7 repelling beads joined by 7 springs into a ring of 7

Classical beads a to g move in three dimensions. Each of the springs ab, ag, bc, cd, de, ef, fg has the energy r²/2, and each of the 21 pairs of beads adds 1/r, r being their distance. Springs can cross. Enclose the lowest energy E₀.

Bounds are rounded outwards (lower ones down, upper ones up), the best c down, and energies in other dimensions up. Gaps come from the printed bounds.

For any w > 0, 1/r ≥ m(w) − wr²/2 with m = (3/2)w^(1/3), and equality at w = 1/r³. Giving each pair a weight w leaves Σ m(w) plus a quadratic form in the positions, with the matrix Ω = L − L(w), where L is the springs' graph Laplacian and L(w) that of the weights. So Ω ⪰ 0 proves E₀ ≥ Σ m(w).

Equal weights. The degrees are 2, 2, 2, 2, 2, 2, 2, and det(λ − L) = λ(λ³ − 7λ² + 14λ − 7)². Its lowest nonzero root, 0.753, must cover the eigenvalue 7w of L(w), so w = 0.1075 (rounded down) and E₀ ≥ 14.97.

Paths. There are 7, 7, 7 pairs at graph distances D = 1, 2, 3. Try w = c/D³. By Cauchy–Schwarz a pair's r² is at most D times the sum of r² along a shortest path, so it loads each spring there by c/D², shared equally among such paths. The loads, divided by c, are
ab ag bc cd de ef fg: 1 + 2/4 + 3/9 = 1.8333
Loads up to 1 keep Ω ⪰ 0, so c ≈ 0.5455. The unrounded c gives m ≈ 1.2256, 0.6128, 0.4085 and E₀ ≥ 15.72. Testing Ω directly allows c = 0.6277, for 16.48.

Free weights. E is convex in the Gram matrix of the beads, so its minimum in 6 dimensions is easy to find, and its unrounded distances give the best w, here rounded down.
pairs | D | r | w | m
ab ag bc cd de ef fg | 1 | 1.260 | 0.5 | 1.19055
ac af bd bg ce df eg | 2 | 2.270 | 0.0854 | 0.66056
ad ae be bf cf cg dg | 3 | 2.831 | 0.044 | 0.52955
Ω has the diagonal 0.741, 0.741, 0.741, 0.741, 0.741, 0.741, 0.741, and exact elimination finds only the positive pivots 0.741, 0.404, 0.247, 0.124, 0.003, 0.002. So E₀ ≥ 16.6646. Weights of 14 digits (<0.01 s) give 16.667711, and with the best of 150 descents in 3D,
16.667711 ≤ E₀ ≤ 16.667712.

Relative to the upper bound, the gap is 10% with equal weights, 5.7% with paths, 1.1% with the best c and under 0.0001% with free weights. The relaxed optimum spans 2 dimensions (numerically), with Σx² = 7.38, 7.38 along its principal axes. In a ground state the form ½ Σ Ω_ij x_i·x_j of the 14-digit weights can't exceed their gap, 1×10⁻⁶. Past its lowest 3, the eigenvalues of that Ω exceed 0.86, so the squared distances from a plane sum to at most 3×10⁻⁶. In 1D the best found is 20.972.